Boundary terms in a cluster bound for the Hubbard model on the rectangular lattice at n = 2/5

Spin-½ electrons move on an infinite two-dimensional lattice. The bond vectors, in the lattice basis, are of two types:
  α (chains): (1,0), with t = 1
  β (between chains): (0,1), with t = 0.8
Each site has four bonds.

  H = −Σ_bonds t T_ij + Σ_sites U d_i,

with T_ij = Σ_σ (c†_iσ c_jσ + h.c.), n_i = n_i↑ + n_i↓ and d_i = n_i↑ n_i↓. Here U = 10. There are n = 2/5 electrons per site, and e is the ground-state energy per site.

Take the cluster 01 10 11 12 21, with sites numbered 1 to 5 in that order. Sites are named by position, so 10 is the site at (1,0). Which equalities between the means of equivalent operators raise its lower bound on e most, starting from equal weights?

Bounds are rounded outwards (lower ones down, upper ones up). Gaps and percentages come from the printed numbers.

Averaging a ground state over the lattice's symmetries keeps its energy and gives equivalent terms equal means. So if a cluster operator h has the same total coefficient, for each type of term, as one cell of H − μ Σ n_i, then e − 0.4μ = ⟨h⟩, which is at least the lowest level λ of h over all sectors of particle number and Sᶻ. Each bound has its own best μ, and a cluster's means refer to a mixture of the lowest states of h with the right density. The cluster has the bonds α 13 35, β 23 34. Equal weights give
  h = −0.5(T_13 + T_35) − 0.4(T_23 + T_34) + 2(d_1 + d_2 + d_3 + d_4 + d_5) − μ[0.2(n_1 + n_2 + n_3 + n_4 + n_5)],
and e ≥ −1.4419 at μ ≈ 0.00. The largest sector has 100 states. Some of the means that should agree are (uncertified)
  d_1 0.007, d_2 0.003, d_3 0.079;
  n_1 0.365, n_2 0.272, n_3 0.726.

Upper bounds come from trial states. Uncorrelated sites, filled at random so as to minimize just the on-site terms, have energy 0. A Hartree–Fock state in a quadrupled cell (local spins up to 0.17, hardly any net spin) gives e ≤ −0.7325. Separate strips holding 7/8 of the bonds, in matrix-product states of bond dimension 120, give e ≤ −0.8143. A gap is the distance from a lower bound to −0.8143, relative to the energy 0.8143 gained over the uncorrelated sites.

If operators F and G are equivalent in the lattice, a multiple of F − G may be added to h, and the best one forces ⟨F⟩ = ⟨G⟩. Below, operators are averaged over the permutations generated by (2 4) and (1 5). We write X_ij = Σ_σ (c†_iσ c_jσ + h.c.) n_i,−σ. For the five types of operator whose means disagree most, among simple ones on up to three orbitals, imposing just the most violated relation gives
  n_3 − n_2, with mean 0.454: e ≥ −1.3064;
  X_31 − X_13, with mean 0.226: e ≥ −1.3539;
  X_32 − X_23, with mean 0.219: e ≥ −1.3304;
  d_3 − d_2, with mean 0.076: e ≥ −1.3304;
  X_12 − X_21, with mean 0.017: e ≥ −1.4398.
Each step below makes such trials and keeps the best, reoptimizing all coefficients. An arrow is a translation, and ~ another symmetry.
step | F | G | their sites | ⟨F⟩, ⟨G⟩ before | both after | lower bound | its rise as a share of the starting gap
1 | n_3 | n_2 | 11 → 10 | 0.726, 0.272 | 0.480 | −1.3064 | 22%
2 | X_31 | X_13 | 11 01 ~ 01 11 | 0.133, 0.042 | 0.091 | −1.2653 | 6.5%
3 | n_2 | n_1 | 10 → 01 | 0.449, 0.327 | 0.400 | −1.2499 | 2.5%
4 | X_12 | X_21 | 01 10 ~ 10 01 | 0.099, 0.056 | 0.085 | −1.2404 | 1.5%

Steps 2 and 4 bring in operators that h did not contain. Rounded to three decimals, the final certificate, at μ = −0.757, adds to h
  0.681(n_3 − n_2) + 0.79(X_31 − X_13) + 0.273(n_2 − n_1) + 0.441(X_12 − X_21).
With 0, 1, 2, … electrons the lowest levels are about 0.00, −0.59, −0.938, −0.937, −0.912, −0.54, 1.11, 2.99, 4.91, 8.10, 11.51. The proved minimum gives e ≥ −0.9376 − 0.757 × 0.4 = −1.2404.

Optimizing the weights of H's terms imposes 4 relations and gives −1.2404. Whole families add next to nothing to that. The trials were of X_ij and n_i d_j, alone and in combination.

The gap 0.4261 of the best bound splits among the terms of H by the difference of their uncertified means:
term | coefficient per site | mean in the bound | in the best trial state | part of the gap
d_i | 10 | 0.0094 | 0.0049 | −0.045
T_ij on α bonds | −1 | 0.7446 | 0.5321 | 0.213
T_ij on β bonds | −0.8 | 0.7369 | 0.4146 | 0.258

Result: −1.2404 ≤ e ≤ −0.8143, a gap of 52%. The lower bound comes from step 4, as worked above. The best mean-field energy found, −0.7325, is too high by 0.0818 to 0.5079.